A lower bound worked in full for cyclobutanone (C₄H₆O), (4e, 4o)

The model geometry is C2v, with these bond lengths in Å: C1–O 1.20; C1–C2, C1–C4 1.51; C2–C3, C3–C4 1.54; C2–H1, C2–H2, C4–H5, C4–H6 1.09; C3–H3, C3–H4 1.09. Angles: C4–C3–C2 90°, H3–C3–C2 114°, H1–C2–C3 116°. Dihedrals: H1–C2–C3–C4 116°, C4–C3–C2–C1 0°, O–C1–C2–C3 180°, H3–C3–C2–C1 about 116°. H is the Coulomb Hamiltonian of 4 electrons in the 4 natural orbitals of a ¹A₁ CASSCF/cc-pVDZ solution, with 17 inner orbitals (9 a₁, 1 a₂, 2 b₁, 5 b₂) kept full.

Orbitals (C2v labels; main atomic weights):
1 (a₁): σ(C1–O); O 2p 63%, C1 2p 24%
2 (b₁): π(C1–O); O 2p 66%, C1 2p 33%
3 (b₁): π*(C1–O); C1 2p 59%, O 2p 33%
4 (a₁): σ*(C1–O); C1 2p 27%, C1 2s 25%, O 2p 22%, non-valence 10%

With E_pq = Σ_σ a†_pσ a_qσ, and leaving out the constant energy of the nuclei and inner orbitals, H = Σ h_pq E_pq + ½ Σ (pq|rs)(E_pq E_rs − δ_qr E_ps). The integrals below, rounded to whole millihartrees (mEh), define this finite model, whose lower bounds say nothing about the continuum. Those not related to them by permutation symmetry are zero.
h₁₁ = −2915, h₂₂ = −2302, h₃₃ = −1826, h₄₄ = −1566, h₁₄ = 255, h₂₃ = 323
(11|11) = 824, (22|22) = 589, (33|33) = 606, (44|44) = 829, (11|22) = 622, (11|33) = 612, (11|44) = 799, (22|33) = 576, (22|44) = 626, (33|44) = 646
(12|12) = 49, (13|13) = 22, (14|14) = 199, (23|23) = 183, (24|24) = 35, (34|34) = 54
(11|14) = −92, (11|23) = −99, (12|13) = 1, (12|24) = −2, (12|34) = 45, (13|24) = 25, (13|34) = 6, (14|22) = −82, (14|23) = 151, (14|33) = −51, (14|44) = −84, (22|23) = −116, (23|33) = −76, (23|44) = −86, (24|34) = 3

Enclose its lowest singlet energy E by a trial state and a certificate short enough to check.

Energy bounds are rounded outwards (lower ones down, upper ones up), and floors on eigenvalues and the certificate's constant are rounded down. Gaps come from the printed energies.

The determinant Φ with occupations |2200⟩ has E₀ = 2h₁₁ + 2h₂₂ + (11|11) + (22|22) + 4(11|22) − 2(12|12) = −6631. These orthogonal functions have its spin:
E₃₂E₄₁Φ, with squared norm 4 and coupling to Φ −2(13|24) + 4(14|23) = 554
E₃₂²Φ/2, with coupling to Φ (23|23) = 183, lies −2h₂₂ + 2h₃₃ − (22|22) + (33|33) − 4(11|22) + 4(11|33) + 2(12|12) − 2(13|13) = 983 above it
E₄₁²Φ/2, with coupling to Φ (14|14) = 199
E₃₁²E₄₂²Φ/4, with coupling to Φ 0
On Φ and these, H − E₀ has the lower triangle [0; 554, 8820; 183, 514, 983; 199, 514, 0, 2747; 0, 554, 199, 183, 3758]. The coefficients 1, −0.05, −0.15, −0.06, 0.02 give E ≤ −6631 − 70.5673/1.0365 ≤ −6699.08. Full CI, which is numerically exact, gives E ≤ −6701.833, so the correlation energy E₀ − E is 70.833 mEh.

On 4 electrons, H is a sum over pairs of K = (h + h′)/3 + v, where h and h′ act on the pair's two electrons and v is their repulsion. A singlet has on average 3 singlet and 3 triplet pairs. Each costs at least K's lowest eigenvalue for its spin (the D condition). The normalized pair 11 has 2×(−2915)/3 + 824 = −1119.3, and 12 has (−2915 − 2302)/3 + 622 ± 49. Here are K's blocks, as rounded lower triangles, each with a floor on its eigenvalues that was proved by exact elimination.
Singlet 11, 14, 22, 23, 33, 44: [−1119.3; −9.9, −495.7; 49.0, −2.8, −945.7; 1.4, 70.0, −11.8, −617.0; 22.0, 8.5, 183.0, 44.8, −611.3; 199.0, 1.4, 35.0, 4.2, 54.0, −215.0] ≥ −1170.2
Singlet 12, 13, 24, 34: [−1068.0; 9.7, −946.3; 1.0, 196.0, −628.3; 176.0, 40.0, 24.7, −430.7] ≥ −1113.5
Triplet 12, 13, 24, 34: [−1166.0; 7.7, −990.3; −5.0, −106.0, −698.3; −126.0, −28.0, 18.7, −538.7] ≥ −1190.4
Triplet 14, 23: [−893.7; 20.0, −983.0] ≥ −987.3
So E ≥ −3×1170.2 − 3×1190.4 = −7081.8, a gap of 536% of the correlation energy.

Holes give the Q condition. The full shell has the Fock elements F₁₁ = −2915 + 824 + 2×622 − 49 + 2×612 − 22 + 2×799 − 199 = 1705, F₂₂ = −2302 + 589 + 2×622 − 49 + 2×576 − 183 + 2×626 − 35 = 1668, F₃₃ = −1826 + 606 + 2×612 − 22 + 2×576 − 183 + 2×646 − 54 = 2189, F₄₄ = −1566 + 829 + 2×799 − 199 + 2×626 − 35 + 2×646 − 54 = 3117, F₁₄ = −191 and F₂₃ = −243, and the energy tr(h + F) = 70. Its 4 holes have −F for h and the same repulsion, and form 3 singlet and 3 triplet pairs.
Singlet 11, 14, 22, 23, 33, 44: [−312.7; −40.1, −609.3; 49.0, −2.8, −523.0; 1.4, 70.0, −49.5, −526.7; 22.0, 8.5, 183.0, 7.1, −853.3; 199.0, −28.8, 35.0, 4.2, 54.0, −1249.0] ≥ −1295.7
Singlet 12, 13, 24, 34: [−453.3; −17.0, −664.0; −20.3, 196.0, −934.0; 176.0, 18.7, −2.0, −1068.7] ≥ −1117.1
Triplet 12, 13, 24, 34: [−551.3; −19.0, −708.0; 16.3, −106.0, −1004.0; −126.0, −6.7, −8.0, −1176.7] ≥ −1201.7
Triplet 14, 23: [−1007.3; 20.0, −892.7] ≥ −1010.8
So E ≥ 70 − 3×1295.7 − 3×1201.7 = −7422.2, a gap of 1017%.

Subtracting squares first does better. Let γ_pq = ⟨E_pq⟩ and Γ_pq,rs = Σ_στ ⟨a†_pσ a†_qτ a_sτ a_rσ⟩ = Γ_qp,sr = Γ_rs,pq in a real state, so that ⟨H⟩ = Σ h_pq γ_pq + ½ Σ (pr|qs) Γ_pq,rs. ‖B‖² is ⟨B†B⟩ summed over any spin components, P†_pq = a†_p↑a†_q↓ + a†_q↑a†_p↓ (one term if p = q), T†_pq creates a normalized triplet pair, and σ_pq = a†_p σ a_q with Pauli's matrices.
s₁ = ‖T†₁₄‖² = 3 − 1.5γ₁₁ − 1.5γ₄₄ + 0.5Γ₁₄,₁₄ − 0.5Γ₁₄,₄₁
s₂ = ‖E₂₃ + 0.63E₁₄ + 0.22E₃₂ + 0.14E₄₁‖² = 0.0196γ₁₁ + 0.0484γ₂₂ + γ₃₃ + 0.3969γ₄₄ + 0.4165Γ₁₄,₄₁ + 1.0484Γ₂₃,₃₂ + 0.1764Γ₁₁,₄₄ + 0.5572Γ₁₂,₄₃ + 1.3216Γ₁₃,₄₂ + 0.44Γ₂₂,₃₃
s₃ = ‖P†₂₂ + 0.44P†₁₁ + 0.17P†₃₃ − 0.15P†₂₃‖² = 1.2675 − 0.1936γ₁₁ − 1.0225γ₂₂ − 0.0514γ₃₃ + 0.351γ₂₃ + 0.0968Γ₁₁,₁₁ + 0.5Γ₂₂,₂₂ + 0.0225Γ₂₃,₂₃ + 0.0225Γ₂₃,₃₂ + 0.01445Γ₃₃,₃₃ + 0.44Γ₁₁,₂₂ − 0.132Γ₁₁,₂₃ + 0.0748Γ₁₁,₃₃ − 0.3Γ₂₂,₂₃ + 0.17Γ₂₂,₃₃ − 0.051Γ₂₃,₃₃
s₄ = ‖E₁₂ + 0.69E₄₃ − 0.32E₃₄‖² = γ₂₂ + 0.4761γ₃₃ + 0.1024γ₄₄ + Γ₁₂,₂₁ + 0.5785Γ₃₄,₄₃ + 1.38Γ₁₃,₂₄ − 0.64Γ₁₄,₂₃ − 0.4416Γ₃₃,₄₄
s₅ = ‖E₁₄ + 0.1E₃₂ + 0.07E₄₁ + 0.05E₃₃‖² = 0.0049γ₁₁ + 0.01γ₂₂ + 0.0025γ₃₃ + γ₄₄ + 0.01γ₂₃ + 1.0049Γ₁₄,₄₁ + 0.01Γ₂₃,₃₂ + 0.0025Γ₃₃,₃₃ + 0.14Γ₁₁,₄₄ + 0.2Γ₁₂,₄₃ + 0.014Γ₁₃,₄₂ + 0.107Γ₁₃,₄₃ + 0.01Γ₂₃,₃₃
s₆ = ‖σ₁₄ + 0.34σ₂₃ − 0.09σ₃₂ − 0.08σ₄₁‖² = 0.0192γ₁₁ + 0.0243γ₂₂ + 0.3468γ₃₃ + 3γ₄₄ − 2.0128Γ₁₄,₁₄ − 1.0064Γ₁₄,₄₁ − 0.2474Γ₂₃,₂₃ − 0.1237Γ₂₃,₃₂ + 0.48Γ₁₁,₄₄ + 0.4688Γ₁₂,₃₄ + 0.2344Γ₁₂,₄₃ − 1.3888Γ₁₃,₂₄ − 0.6944Γ₁₃,₄₂ + 0.1836Γ₂₂,₃₃
s₇ = ‖P†₁₁ + 0.61P†₂₃ − 0.35P†₂₂ − 0.01P†₃₃‖² = 1.8668 − γ₁₁ − 0.4946γ₂₂ − 0.3722γ₃₃ + 0.4392γ₂₃ + 0.5Γ₁₁,₁₁ + 0.06125Γ₂₂,₂₂ + 0.3721Γ₂₃,₂₃ + 0.3721Γ₂₃,₃₂ + 0.00005Γ₃₃,₃₃ − 0.35Γ₁₁,₂₂ + 1.22Γ₁₁,₂₃ − 0.01Γ₁₁,₃₃ − 0.427Γ₂₂,₂₃ + 0.0035Γ₂₂,₃₃ − 0.0122Γ₂₃,₃₃
s₈ = ‖E₁₃ + 0.88E₂₄‖² = γ₃₃ + 0.7744γ₄₄ + Γ₁₃,₃₁ + 0.7744Γ₂₄,₄₂ + 1.76Γ₁₄,₃₂
s₉ = ‖P†₁₁ + 0.07P†₄₄ − 0.05P†₁₄‖² = 1.0099 − 1.0025γ₁₁ − 0.0074γ₄₄ + 0.107γ₁₄ + 0.5Γ₁₁,₁₁ + 0.0025Γ₁₄,₁₄ + 0.0025Γ₁₄,₄₁ + 0.00245Γ₄₄,₄₄ − 0.1Γ₁₁,₁₄ + 0.07Γ₁₁,₄₄ − 0.007Γ₁₄,₄₄

In ⟨H⟩ − 113.3s₁ − 279s₂ − 112s₃ − 140.3s₄ − 535s₅ − 72s₆ − 11s₇ − 114.9s₈ − 202s₉, these coefficients change:
constant: −3×113.3 − 1.2675×112 − 1.8668×11 − 1.0099×202 ≥ −706.4
γ₁₁: −2915 + 1.5×113.3 − 0.0196×279 + 0.1936×112 − 0.0049×535 − 0.0192×72 + 11 + 1.0025×202 ≈ −2519.33
γ₂₂: −2302 − 0.0484×279 + 1.0225×112 − 140.3 − 0.01×535 − 0.0243×72 + 0.4946×11 ≈ −2342.94
γ₃₃: −1826 − 279 + 0.0514×112 − 0.4761×140.3 − 0.0025×535 − 0.3468×72 + 0.3722×11 − 114.9 ≈ −2303.15
γ₄₄: −1566 + 1.5×113.3 − 0.3969×279 − 0.1024×140.3 − 535 − 3×72 − 0.7744×114.9 + 0.0074×202 ≈ −2359.64
γ₁₄: 510 − 0.107×202 ≈ 488.39
γ₂₃: 646 − 0.351×112 − 0.01×535 − 0.4392×11 ≈ 596.51
Γ₁₁,₁₁: 412 − 0.0968×112 − 0.5×11 − 0.5×202 ≈ 294.66
Γ₁₂,₂₁: 49 − 140.3 = −91.3
Γ₁₃,₃₁: 22 − 114.9 = −92.9
Γ₁₄,₁₄: 799 − 0.5×113.3 + 2.0128×72 − 0.0025×202 ≈ 886.77
Γ₁₄,₄₁: 199 + 0.5×113.3 − 0.4165×279 − 1.0049×535 + 1.0064×72 − 0.0025×202 ≈ −326.22
Γ₂₂,₂₂: 294.5 − 0.5×112 − 0.06125×11 ≈ 237.83
Γ₂₃,₂₃: 576 − 0.0225×112 + 0.2474×72 − 0.3721×11 ≈ 587.2
Γ₂₃,₃₂: 183 − 1.0484×279 − 0.0225×112 − 0.01×535 + 0.1237×72 − 0.3721×11 ≈ −112.56
Γ₂₄,₄₂: 35 − 0.7744×114.9 ≈ −53.98
Γ₃₃,₃₃: 303 − 0.01445×112 − 0.0025×535 − 0.00005×11 ≈ 300.04
Γ₃₄,₄₃: 54 − 0.5785×140.3 ≈ −27.16
Γ₄₄,₄₄: 414.5 − 0.00245×202 ≈ 414.01
Γ₁₁,₁₄: −184 + 0.1×202 = −163.8
Γ₁₁,₂₂: 49 − 0.44×112 + 0.35×11 = 3.57
Γ₁₁,₂₃: 2 + 0.132×112 − 1.22×11 ≈ 3.36
Γ₁₁,₃₃: 22 − 0.0748×112 + 0.01×11 ≈ 13.73
Γ₁₁,₄₄: 199 − 0.1764×279 − 0.14×535 − 0.48×72 − 0.07×202 ≈ 26.18
Γ₁₂,₃₄: 50 − 0.4688×72 ≈ 16.25
Γ₁₂,₄₃: 302 − 0.5572×279 − 0.2×535 − 0.2344×72 ≈ 22.66
Γ₁₃,₂₄: 90 − 1.38×140.3 + 1.3888×72 ≈ −3.62
Γ₁₃,₄₂: 302 − 1.3216×279 − 0.014×535 + 0.6944×72 ≈ −24.22
Γ₁₃,₄₃: −102 − 0.107×535 ≈ −159.25
Γ₁₄,₂₃: 90 + 0.64×140.3 ≈ 179.79
Γ₁₄,₃₂: 50 − 1.76×114.9 ≈ −152.22
Γ₁₄,₄₄: −168 + 0.007×202 ≈ −166.59
Γ₂₂,₂₃: −232 + 0.3×112 + 0.427×11 ≈ −193.7
Γ₂₂,₃₃: 183 − 0.44×279 − 0.17×112 − 0.1836×72 − 0.0035×11 ≈ 27.94
Γ₂₃,₃₃: −152 + 0.051×112 − 0.01×535 + 0.0122×11 ≈ −151.5
Γ₃₃,₄₄: 54 + 0.4416×140.3 ≈ 115.96
Sharing each, unrounded, among its equal moments gives new integrals, and a new K.
Singlet 11, 14, 22, 23, 33, 44: [−1090.24; −0.71, −1065.78; 3.57, −2.83, −1086.31; 2.38, 13.78, 3.63, −1074.06; 13.73, 8.49, 27.94, 33.47, −935.35; 26.18, −2.68, 35.00, 4.24, 115.96, −745.08] ≥ −1092.71
Singlet 12, 13, 24, 34: [−1090.06; 1.42, −1088.40; −2.60, −13.92, −995.50; 19.46, 7.78, 16.42, −935.43] ≥ −1092.74
Triplet 12, 13, 24, 34: [−907.46; −0.58, −902.60; −1.40, 10.30, −887.55; −3.21, 4.22, 10.42, −881.10] ≥ −907.88
Triplet 14, 23: [−413.34; 166.01, −848.94] ≥ −905.00
So E ≥ −706.4 − 3×1092.74 − 3×907.88 = −6708.26, a gap of 9.1%, and with the short trial state −6708.26 ≤ E ≤ −6699.08.

What each square buys, with the weights optimized afresh each time:
square | E ≥ with those up to it | E ≥ with all but it
s₁ | −6958 | −6793.3
s₂ | −6858.1 | −6812.3
s₃ | −6778.6 | −6812.0
s₄ | −6751.8 | −6756.5
s₅ | −6740.4 | −6741.1
s₆ | −6725.8 | −6720.8
s₇ | −6718.8 | −6715.0
s₈ | −6716.7 | −6718.8
s₉ | −6708.1 | −6716.7

A semidefinite program over all squares of aa, a†a† and a†a (DQG) certifies −6703.280 (a gap of 2.0%, in 0.02 s). Adding T1 and T2′, the sums of two squares of cubic operators whose three-electron terms cancel, gives −6701.867 (a gap of 0.048%, in 0.05 s).